Pairing of 14 active neutrons in orbits of a spherical Nilsson potential: quasi-spin bounds

Above a frozen core, the model keeps five levels (0d5/2, 1s1/2, 0d3/2, 0f7/2, 1p3/2) at ε = 0, 1.9, 2.4, 7.2, 9.8 MeV, with room for Ω = 3, 1, 2, 4, 2 time-reversed pairs. All 14 neutrons are paired (seniority 0). With p_j pairs in level j, and S₊ = Σ S_j₊ creating a pair in any state,
H = 3.8 p₂ + 4.8 p₃ + 14.4 p₄ + 19.6 p₅ − G S₊S₋, G = 2 MeV.
Bound the lowest energy E in this sector.

Bounds are rounded outwards (lower ones down, upper ones up), and the terms that go into them to the safe side. Gaps come from the printed numbers, unless stated otherwise.

The levels are quasi-spins 3/2, 1/2, 1, 2, 1, with S_j₊S_j₋ = p_j(Ω_j − p_j + 1). The Fermi sea p = (3, 1, 2, 1, 0) gives E ≤ 27.8 − 2·(3·1 + 1·1 + 2·1 + 1·4) = 7.8. The total quasi-spin is ≤ 6, so its Casimir gives S₊S₋ ≤ 7·6 = 42 and E ≥ 27.8 − 2·42 = −56.2. The state φ that attains 42 fills each level to 7/12, and has energy (7/12)·110.2 − 84 ≤ −19.7.

Cauchy–Schwarz. Here the hole ordering S₊S₋ = S₋S₊ + 2 does better. With weights w = 0.22, 0.09, 0.18, 0.32, 0.19 of sum 1, S₋S₊ ≤ Σ S_j₋S_j₊/w_j, so H ≥ Σ f_j(p_j) − 4 with convex f_j:
f₁ = −(2/0.22)(p + 1)(3 − p), increments −9.1, 9.1, 27.3
f₂ = 3.8 p − (2/0.09)(p + 1)(1 − p), increments 26.0
f₃ = 4.8 p − (2/0.18)(p + 1)(2 − p), increments 4.8, 27.0
f₄ = 14.4 p − (2/0.32)(p + 1)(4 − p), increments 1.9, 14.4, 26.9, 39.4
f₅ = 19.6 p − (2/0.19)(p + 1)(2 − p), increments 19.6, 40.7
The 7 smallest increments end at 26.0 (next: 26.9) and give p = (2, 1, 1, 2, 1), so E ≥ −27.28 + 3.8 − 17.43 − 8.7 − 1.46 − 4 ≥ −55.1.

Schur complement. The state φ draws 7 of 12 places without replacement, so its energy variance is (7·5/11)·[1658.28/12 − (110.2/12)²] ≤ 171.37. Orthogonal to φ the quasi-spin is ≤ 5, so S₊S₋ ≤ 6·5 and H ≥ 27.8 − 2·30 = −32.2. With φ's energy rounded down, the lower root of (−19.72 − E)(−32.2 − E) = 171.37 gives E ≥ −40.5.

Barta. No off-diagonal element of H is positive, so E is at least the least local energy Hψ/ψ of any ψ > 0. With the amplitude Π x_j^p_j on each placement of the 7 pairs, Hψ/ψ = Σ 2ε_j p_j − G[7 + (Σ p_j/x_j)(Σ (Ω_j − p_j) x_j)]. For x = 1, 0.891, 0.864, 0.592, 0.452, the five lowest of the 57 fillings p and the highest are
(3, 1, 2, 0, 1): 33 − 2·(7 + 8.65·2.82) ≥ −29.79
(3, 1, 2, 1, 0): 27.8 − 2·(7 + 8.1264·2.68) ≥ −29.76
(0, 1, 0, 4, 2): 100.6 − 2·(7 + 12.304·4.728) ≥ −29.75
(0, 0, 1, 4, 2): 101.6 − 2·(7 + 12.339·4.755) ≥ −29.75
(1, 0, 0, 4, 2): 96.8 − 2·(7 + 12.182·4.619) ≥ −29.74
(0, 1, 2, 4, 0): 71 − 2·(7 + 10.194·3.904) ≥ −22.60
So E ≥ −29.79.

Two-level pieces. Write H as a sum of four pieces, each with one step of the spectrum and a share of G, so that E is at least the sum of their minima. With q pairs above level k, a piece is tridiagonal in q, for two quasi-spins that Perron–Frobenius makes maximal.
k | piece | quasi-spins | q | lowest ≥
1 | 3.8 q − 0.32 S₊S₋ | 3/2, 9/2 | 4 to 7 | 4.63
2 | 1 q − 0.1 S₊S₋ | 2, 4 | 3 to 7 | −0.07
3 | 9.6 q − 1.16 S₊S₋ | 3, 3 | 1 to 6 | −20.38
4 | 5.2 q − 0.42 S₊S₋ | 5, 1 | 0 to 2 | −13.88
Piece 1 has diagonal (6.56, 9.72, 14.16, 19.88) and off-diagonal −0.32·(√75, √96, √63). Shifted by −4.63, its pivots are 1.93, 1.11, 0.680, 5.8 > 0.
Piece 2 has diagonal (0.8, 1.4, 2.4, 3.8, 5.6) and off-diagonal −0.1·(√80, √120, √108, √56). Shifted by 0.07, its pivots are 0.870, 0.550, 0.290, 0.146, 1.8 > 0.
Piece 4 has diagonal (−11.76, −8.24, −3.04) and off-diagonal −0.42·(√56, √60). Shifted by 13.88, its pivots are 2.12, 0.980, 0.044 > 0.
Summing all four, E ≥ −29.70.

The projected BCS state (S₁₊ + 0.87 S₂₊ + 0.83 S₃₊ + 0.55 S₄₊ + 0.44 S₅₊)⁷|0⟩/7! has a squared norm of about 7.14, the t⁷ coefficient of (1 + t)³ (1 + 0.7569 t) (1 + 0.6889 t)² (1 + 0.3025 t)⁴ (1 + 0.1936 t)². It has ⟨p⟩ ≈ 2.31, 0.711, 1.38, 1.89, 0.710 and, from unrounded values, Σ 2ε_j⟨p_j⟩ ≤ 50.5 and ⟨S₊S₋⟩ ≥ 38.63202, so E ≤ 50.5 − 2·38.63202 ≤ −26.764. Barta's least and greatest local energies Hψ/ψ for a converged ψ > 0 (57 components, 20 ms) give −26.778 ≤ E ≤ −26.777, with ⟨p⟩ ≈ 2.31, 0.711, 1.39, 1.89, 0.705. That upper bound is a gain of 34.577 MeV on the sea, of which this projected state misses 0.038%.

The column G = 2 gives the gap from each lower bound above to −26.777, as a share of that gain. The other two use their own gains, and retuned, unrounded bounds.
method | G = 0.5 | G = 2 | G = 8 | time
Casimir | 786% | 85% | 16% | <1 ms
Cauchy–Schwarz | 234% | 82% | 60% | 30 ms
Schur | 723% | 40% | 0.44% | <1 ms
Barta | 109% | 8.7% | 0.40% | 20 ms
two-level pieces | 93% | 8.5% | 0.37% | 60 ms